Lower bounds from spin-reflection positivity for an acyclic C₁₁H₁₃ non-Kekulé triradical in the Hubbard model

The molecule is C₁₁H₁₃, with the SMILES [CH2]C(=C)C(=C)C(C=C)=C([CH2])[CH2]. Its 11 carbons, numbered in that order, have one π orbital each, and the 10 bonds are 1–2–3, 4–5, 6–7–8, 9–10, 2–4, 4–6, 6–9 and 9–11. The Hamiltonian is H = −t Σ hᵢⱼ + U Σ nᵢ↑nᵢ↓, where hᵢⱼ = Σσ (c†ᵢσ cⱼσ + h.c.) hops along a bond. Here t = 1 and U = 2, so energies are in units of t.

E(M) is the lowest energy of this finite lattice model with 11 π electrons and Sᶻ = M, that is, with total spin at least M. We certify these energies and the spin gap.

Bounds are rounded outwards (lower ones down, upper ones up), unless marked ≈. Differences and percentages come from the printed numbers, and errors marked < are rounded up.

Atoms 2, 5, 6, 8, 10 and 11 form one sublattice, against five in the other, and we start from half the difference, M = 1/2. Exchange particles and holes for the down spins, with a sign on one sublattice. A state becomes a 462×462 matrix W, indexed by the occupations a of six up electrons and b of six down holes. H acts as L(W) = TW + WT + D∘W, where T is the spinless hopping, ∘ multiplies entries, and D(a, b) = 12 − 2a·b. The cross term is minus a Gram matrix.

Replacing a Hermitian W by |W| can't raise that term and changes no other, so some lowest state has W₀ ⪰ 0 (Lieb). If W ≻ 0 and L(W) ⪰ eW, then E(1/2) tr(W₀W) = tr(W₀L(W)) ≥ e tr(W₀W). This matrix form of Barta's bound needs only 462×462 factorizations for 213,444 amplitudes. The Hückel levels are ±2.243, ±1.693, ±1.192, ±0.827 and 0 (three times). W = 1 has L(W) = 2T, so the lowest six give e ≈ 2×(−5.955) = −11.910. The best determinant found gives −7.43347 and a converged Lanczos vector −7.96294. Errors below are measured from the latter, as shares of the correlation energy between the two, 0.52947.

The matrix exp(−βT) is a projected spin-density-wave state, and multiplying its entries by exp(−gD), a Gutzwiller factor, keeps it positive. With tr W² = 1 and δ = 10⁻⁷ added to the diagonal, the largest e and the Rayleigh quotient bracket E(1/2) (a dash is below −100):

β | g = 0 | g = 0.05 | g = 0.1 | g = 0.2 | g = 0.3
0.3 | [−9.6, −5.0] | [−9.7, −4.7] | [−9.9, −4.3] | [−10.1, −3.7] | [−10.4, −3.2]
0.5 | [−8.76, −6.5] | [−8.89, −6.3] | [−9.1, −6.0] | [−9.4, −5.4] | [−9.7, −4.7]
0.7 | [−20, −7.24] | [−8.92, −7.16] | [−8.60, −7.01] | [−8.91, −6.5] | [−9.3, −5.8]
1.5 | [–, −7.46] | [−40, −7.68] | [−16.7, −7.81] | [−8.38, −7.80] | [−8.56, −7.48]
3 | [–, −7.20] | [−58, −7.50] | [−28, −7.71] | [−14.7, −7.872] | [−12.7, −7.70]
10 | [–, −7.10] | [−96, −7.41] | [−70, −7.63] | [−64, −7.82] | [−64, −7.69]

The best lower bound here, at β = 1.5 and g = 0.2, errs by 79%, and the best upper bound, at β = 3 and g = 0.2, by 17%. The latter state's own lower bound is worse than that of W = 1. Lanczos vectors grown from W = 1 needn't be positive, so δ is tuned for their lower bounds.

steps | least eigenvalue of W | δ | E(1/2) ≥ | error | E(1/2) ≤ | error
4 | −0.03 | 0.1 | −9.52 | 294% | −6.721 | 235%
8 | −0.008 | 0.03 | −8.59 | 118% | −7.872 | 17%
12 | −0.002 | 0.03 | −9.12 | 219% | −7.9553 | 1.4%
16 | −2×10⁻⁴ | 0.003 | −8.69 | 137% | −7.9594 | 0.67%
24 | −2×10⁻⁴ | 0.003 | −8.22 | 49% | −7.9607 | 0.42%
32 | −8×10⁻⁵ | 0.001 | −8.48 | 98% | −7.9616 | 0.25%
48 | 8×10⁻⁷ | 3×10⁻⁵ | −7.999 | 6.8% | −7.96294 | <0.002%

After 103 Lanczos steps, W's eigenvalues begin 0.747, 0.411, 0.323, 0.157 and 0.148. With δ = 10⁻⁷ it proves −7.96297 ≤ E(1/2) ≤ −7.96294, in 2.8 s. Other sectors go the same way.

M | size of W | free electrons | E(M) ≥ | E(M) ≤ | E(M) − E(M − 1)
1/2 | 462 | −11.910 | −7.9630 | −7.9629 | –
3/2 | 330 | −11.910 | −7.9374 | −7.9373 | [0.0255, 0.0257]
5/2 | 165 | −10.256 | −6.8863 | −6.8862 | [1.0510, 1.0512]
7/2 | 55 | −7.872 | −5.3324 | −5.3323 | [1.5538, 1.5540]
9/2 | 11 | −4.486 | −3.0221 | −3.0220 | [2.3102, 2.3104]
11/2 | 1 | 0.000 | 0.0000 | 0.0000 | [3.0220, 3.0221]

So the ground state is a doublet, and the lowest state of higher spin is 0.0255 to 0.0257 above it, against 0.000 for free electrons.